Sturmian bounds for H₆⁵⁺ as a piece of the body-centred cubic lattice

Nuclei 1–6, each of charge 1, are fixed at (0,1,1), (1,0,0), (1,2,0), (2,1,1), (2,3,1) and (3,2,2), in units of 2.5/√3. An electron in ℝ³, at distances r₁, …, r₆ from them, has H = −½Δ − 1/r₁ − … − 1/r₆ in atomic units. We enclose its ground energy E.

Bounds are rounded outwards (lower ones down, upper ones up), and the ratios Mv/v up for E's lower bound and down for its upper one. Gaps and percentages of −E come from the printed bounds.

The point group is C₁, and no two sites are equivalent. The table gives the distances Rᵢⱼ, the potential of the other charges Zⱼ, and ⟨H⟩ (rounded up) in each nucleus's own 1s orbital. Distances, overlaps and matrices are shown rounded, but used unrounded.
site | to 1 | to 2 | to 3 | to 4 | to 5 | to 6 | Σ Zⱼ/Rᵢⱼ | 1s energy
1 | 0 | 2.5 | 2.5 | 2.89 | 4.08 | 4.79 | 1.60 | −2.07
2 | 2.5 | 0 | 2.89 | 2.5 | 4.79 | 5 | 1.56 | −2.03
3 | 2.5 | 2.89 | 0 | 2.5 | 2.5 | 4.08 | 1.79 | −2.25
4 | 2.89 | 2.5 | 2.5 | 0 | 2.89 | 2.5 | 1.89 | −2.35
5 | 4.08 | 4.79 | 2.5 | 2.89 | 0 | 2.5 | 1.60 | −2.07
6 | 4.79 | 5 | 4.08 | 2.5 | 2.5 | 0 | 1.45 | −1.93
Site 4 gives E ≤ −2.35, and merging all 6 units of charge gives E ≥ −18.

In the inner product of −½Δ + k²/2, k/rᵢ = Σₙ Pᵢₙ/n, where Pᵢₙ projects on the n² Sturmians of shell n about site i (hydrogen orbitals, all with exponent k). So H ≥ −k²/2 exactly when K = Σ ZᵢPᵢₙ/n is at most k (Birman–Schwinger). Past shell N, replacing 1/n by 1/(N+1) raises K and gives a lower bound on E, while replacing it by 0 gives an upper bound. As Σₙ Pᵢₙ = 1, either leaves a finite matrix.

For N = 1, K ≤ 3 + ½Σ ZᵢPᵢ₁, and that sum's nonzero eigenvalues are those of Mᵢⱼ = S(Rᵢⱼ)Zⱼ, with the overlap S(R) = (1+kR)e^(−kR). For a positive v, the top one lies between the least and greatest (Mv)ᵢ/vᵢ (Collatz–Wielandt). At k = 3.55, S(2.5) = 0.0014 and the rest are under 0.0005. With v = 1 the greatest ratio is 1.005. So K ≤ 3 + 1.005/2 ≤ 3.55, and E ≥ −6.30125.
For the upper bound, K ≥ Σ ZᵢPᵢ₁. At k = 1.4, S(2.5) = 0.136, S(2.89) = 0.089, S(4.08) = 0.022, S(4.79) = 0.0095 and S(5) = 0.0073. Here are M and a v:
M | 1 | 2 | 3 | 4 | 5 | 6 | v | Mv/v
1 | 1 | 0.136 | 0.136 | 0.089 | 0.022 | 0.009 | 3 | 1.463
2 | 0.136 | 1 | 0.089 | 0.136 | 0.009 | 0.007 | 3 | 1.449
3 | 0.136 | 0.089 | 1 | 0.136 | 0.136 | 0.022 | 4 | 1.417
4 | 0.089 | 0.136 | 0.136 | 1 | 0.089 | 0.136 | 4 | 1.438
5 | 0.022 | 0.009 | 0.136 | 0.089 | 1 | 0.136 | 3 | 1.421
6 | 0.009 | 0.007 | 0.022 | 0.136 | 0.136 | 1 | 2 | 1.544
So K reaches 1.417 ≥ 1.4, and E ≤ −0.98.

More shells, with k tuned, give these bounds in interval arithmetic.
N | functions | tail 6/(N+1) | lower | upper | gap/(−E) | time
1 | 6 | 3 | −6.14 | −1.01 | 201% | 50 ms
2 | 30 | 2 | −3.62 | −1.50 | 83% | 50 ms
3 | 84 | 3/2 | −2.83 | −1.98 | 33% | 50 ms
4 | 180 | 6/5 | −2.64 | −2.31 | 13% | 0.1 s
6 | 546 | 6/7 | −2.575 | −2.524 | 2.0% | 0.4 s
8 | 1224 | 2/3 | −2.564 | −2.544 | 0.79% | 1.8 s
9 | 1710 | 3/5 | −2.562 | −2.547 | 0.59% | 4.5 s
From N = 6 to 9 the gap falls like N^−3.0. The upper bound passes site 4's −2.35 by N = 6. An uncertified Ritz calculation in 294 Gaussians gives −2.556.

A cut only misprices the weight beyond it. Here, uncertified, are the N = 9 trial state's weights ⟨Pᵢₙ⟩ in percent, the Gaussians' ⟨1/rᵢ⟩ = −∂E/∂Zᵢ, and the same derivative of the N = 2 lower bound.
site | n=1 | 2 | 3 | 4 | 5 | 6 | n>6 | ⟨1/rᵢ⟩ | at N=2
1 | 6.0 | 14.7 | 28.5 | 30.2 | 13.8 | 3.1 | 3.7 | 0.461 | 1.10
2 | 4.7 | 13.0 | 27.5 | 31.1 | 15.5 | 4.1 | 4.1 | 0.439 | 1.10
3 | 18.4 | 27.1 | 29.6 | 17.8 | 4.0 | 1.1 | 2.0 | 0.645 | 1.28
4 | 28.1 | 30.9 | 24.8 | 12.0 | 2.0 | 0.7 | 1.5 | 0.753 | 1.32
5 | 4.6 | 11.4 | 24.2 | 31.0 | 19.3 | 5.3 | 4.2 | 0.423 | 1.05
6 | 1.6 | 5.8 | 16.5 | 27.9 | 25.9 | 13.7 | 8.6 | 0.343 | 0.986
So ⟨−½Δ⟩ ≈ −2.556 + 0.461 + 0.439 + 0.645 + 0.753 + 0.423 + 0.343 ≈ 0.51. Cutting only some sites from 6 shells to 2 drops the lower bound from −2.575 to −2.744 for {6} (6.6% of −E), −2.702 for {5} (5.0%), −2.690 for {2} (4.5%), −2.682 for {1} (4.2%), −2.631 for {3} (2.2%) and −2.615 for {4} (1.6%).

Changing the charge of {3}, at N = 6:
charge | E
0.25 | [−2.189, −2.143]
0.5 | [−2.303, −2.257]
0.75 | [−2.428, −2.382]
1 | [−2.575, −2.524]
1.25 | [−2.775, −2.693]
1.5 | [−3.09, −2.90]
E is concave in it, with slope −⟨1/r₃⟩. So the chords from 1 to 0.25 and 1.25 prove 0.44 ≤ ⟨1/r₃⟩ ≤ 1.01.